Cutting a benzenoid C₂₈H₁₆ hydrocarbon of seven rings into fragments: lower bounds in the Hubbard model

The molecule is C₂₈H₁₆, with the SMILES c1ccc2cc3cc4c(cc3cc2c1)c1cccc2ccc3cccc4c3c21. Its 28 carbons, numbered in that order, have one π orbital each, and the 34 bonds are 1–2–…–14, 15–16–…–28, 1–14, 4–13, 6–11, 8–26, 9–15, 15–28, 19–28 and 22–27. The Hamiltonian is H = −t Σ hᵢⱼ + U Σ nᵢ↑nᵢ↓, where hᵢⱼ = Σσ (c†ᵢσ cⱼσ + h.c.) hops along a bond. Here t = 1 and U = 8, so energies are in units of t.

We bound E₀, the lowest energy of this finite lattice model with 28 π electrons, using interacting pieces of at most six atoms.

Bounds are rounded outwards (lower ones down, upper ones up). Gaps and percentages come from the printed numbers.

From above, the best determinant found, which breaks spin symmetry with |n↑ − n↓| up to 0.94, gives −8.305 and a matrix-product state of bond dimension 300 gives E₀ ≤ −10.546, with a hopping energy of −20.1. For a lower bound, put xᵢ = nᵢ − 1 and qᵢ = xᵢ²/2. Since Σxᵢ = 0, the on-site terms equal 8Σqᵢ. If H is cut into pieces, E₀ is at least the sum of their lowest eigenvalues, each taken over all electron numbers N and spins S (Anderson's bound).

Start with the stars (an atom and its neighbours). Each term is shared equally among those of the 28 pieces that contain it. Like pieces share a row.

piece | how many | N, S | energy ≥
−(1/2)(h₁₂ + h₂₃) + (8/3)(q₁ + q₂ + q₃) | 4 | 3, 1/2 | −0.49876
−(1/2)(h₁,₁₄ + h₁₃,₁₄) + (8/3)(q₁ + q₁₄) + 2q₁₃ | 8 | 3, 1/2 | −0.52816
−(1/2)(h₃₄ + h₄₅ + h₄,₁₃) + (8/3)(q₃ + q₅) + 2(q₄ + q₁₃) | 6 | 4, 1 | −0.75453
−(1/2)(h₄₅ + h₅₆) + 2(q₄ + q₆) + (8/3)q₅ | 4 | 3, 1/2 | −0.55670
−(1/2)(h₇₈ + h₈₉ + h₈,₂₆) + (8/3)q₇ + 2(q₈ + q₉ + q₂₆) | 4 | 4, 1 | −0.78437
−(1/2)(h₁₅,₂₈ + h₁₉,₂₈ + h₂₇,₂₈) + 2(q₁₅ + q₁₉ + q₂₇ + q₂₈) | 2 | 4, 1 | −0.81361

So E₀ ≥ −4×0.49876 − 8×0.52816 − 6×0.75453 − 4×0.55670 − 4×0.78437 − 2×0.81361 = −17.73900. The pieces' ground states disagree: ⟨h₁₅,₁₆⟩ is 0.78 in {9, 15, 16, 28} but 1.03 in {15, 16, 17} (the symmetry-averaged trial state has 0.64), and ⟨q₂₇⟩ is 0.050 in {15, 19, 27, 28} but 0.121 in {22, 26, 27, 28} (the trial state has 0.049). Moving a little of a term to the piece where it contributes the higher energy raises the sum.

The next table tunes the shares, then adds a free-electron piece that spans the whole graph (its minimum is −Σ|one-electron levels|), and then lets overlapping pieces trade terms Sᵢ·Sⱼ, xᵢxⱼ and longer hops that cancel in the sum.

pieces | how many | atoms in each | equal | tuned | free piece | trades | gap/hopping energy | seconds
bonds | 34 | 2 | −32.32 | −32.10 | −28.19 | −28.19 | 88% | 4.5
stars | 28 | 3–4 | −17.74 | −13.76 | −13.76 | −13.63 | 15% | 7.4
connected triples | 52 | 3 | −20.04 | −16.87 | −16.87 | −16.83 | 31% | 13
hexagons | 7 | 6 | −14.57 | −14.35 | −14.35 | −14.34 | 19% | 15
connected sets of four | 92 | 4 | −19.28 | −13.32 | −13.32 | −12.82 | 11% | 120
bonds with all their neighbours | 34 | 4–6 | −16.74 | −12.48 | −12.48 | −12.10 | 7.7% | 110

For the bonds with all their neighbours, the three steps remove 69%, 0% and 6% of the equal shares' gap. The stars end above the hexagons, although the latter have up to six atoms.

Here is a whole certificate on the stars, with the shares from the column “tuned” rounded. Copies are images under the twofold symmetry of H. A piece's slack is its mean in the symmetry-averaged trial state less its bound.

piece | copies | N, S | energy ≥ | slack
−0.5h₁₂ − 0.6h₂₃ − 0.1q₁ + 7.2q₂ + 1.5q₃ | 2 | 3, 1/2 | −0.467 | 0.080
−0.4h₁,₁₄ − 0.3h₁₃,₁₄ + 0.9q₁ − 0.1q₁₃ + 5.3q₁₄ | 2 | 2, 0 or 4, 0 | −0.294 | 0.076
−0.7(h₃₄ + h₄₅) − 0.5h₄,₁₃ + 1.2q₃ + 7.9q₄ + 1.9q₅ − 0.1q₁₃ | 2 | 3, 1/2 or 5, 1/2 | −0.761 | 0.182
−0.3(h₄₅ + h₅₆) + 0.3q₄ + 4.3q₅ | 2 | 3, 1/2 | −0.264 | 0.074
−0.7(h₅₆ + h₆₇) − 0.5h₆,₁₁ + 1.8(q₅ + q₇) + 8.1q₆ − 0.1q₁₁ | 2 | 4, 1 | −0.722 | 0.168
−0.3(h₆₇ + h₇₈) + 4.1q₇ + 0.4q₈ | 2 | 3, 1/2 | −0.267 | 0.072
−0.7h₇₈ − 0.5(h₈₉ + h₈,₂₆) + 2.1q₇ + 7.8q₈ − 0.1q₉ + 0.3q₂₆ | 2 | 3, 1/2 or 5, 1/2 | −0.657 | 0.162
−0.5(h₈,₂₆ + h₂₆,₂₇) − 0.6h₂₅,₂₆ − 0.1q₈ + 1.4q₂₅ + 7.4q₂₆ + 0.4q₂₇ | 2 | 4, 1 | −0.633 | 0.170
−0.4h₁₅,₁₆ − 0.5h₁₆,₁₇ − 0.1q₁₅ + 5.9q₁₆ + 0.8q₁₇ | 2 | 2, 0 or 4, 0 | −0.416 | 0.098
−0.5(h₁₅,₂₈ + h₁₉,₂₈ + h₂₇,₂₈) + 0.4q₁₅ + 0.3q₁₉ + 0.5q₂₇ + 7.2q₂₈ | 2 | 4, 1 | −0.592 | 0.177
−0.5h₁₆,₁₇ − 0.6h₁₇,₁₈ + 0.7q₁₆ + 6.4q₁₇ + q₁₈ | 2 | 3, 1/2 | −0.500 | 0.104
−0.4(h₁₇,₁₈ + h₁₈,₁₉) + 0.8q₁₇ + 5.6q₁₈ − 0.1q₁₉ | 2 | 3, 1/2 | −0.340 | 0.075
−0.6(h₁₈,₁₉ + h₁₉,₂₀) − 0.5h₁₉,₂₈ + 1.4q₁₈ + 7.9q₁₉ + q₂₀ − 0.1q₂₈ | 2 | 4, 1 | −0.640 | 0.160
−0.4h₁₉,₂₀ − 0.5h₂₀,₂₁ − 0.1q₁₉ + 5.8q₂₀ + 1.2q₂₁ | 2 | 2, 0 or 4, 0 | −0.395 | 0.076

So E₀ ≥ −2×0.467 − 2×0.294 − 2×0.761 − 2×0.264 − 2×0.722 − 2×0.267 − 2×0.657 − 2×0.633 − 2×0.416 − 2×0.592 − 2×0.500 − 2×0.340 − 2×0.640 − 2×0.395 = −13.896. The slacks of all copies add up to 3.348, which is this certificate's gap up to rounding, and 11% of that lies in the piece on {3, 4, 5, 13} and its image. The best entry in the table of all the cuts gives −12.10 ≤ E₀ ≤ −10.546.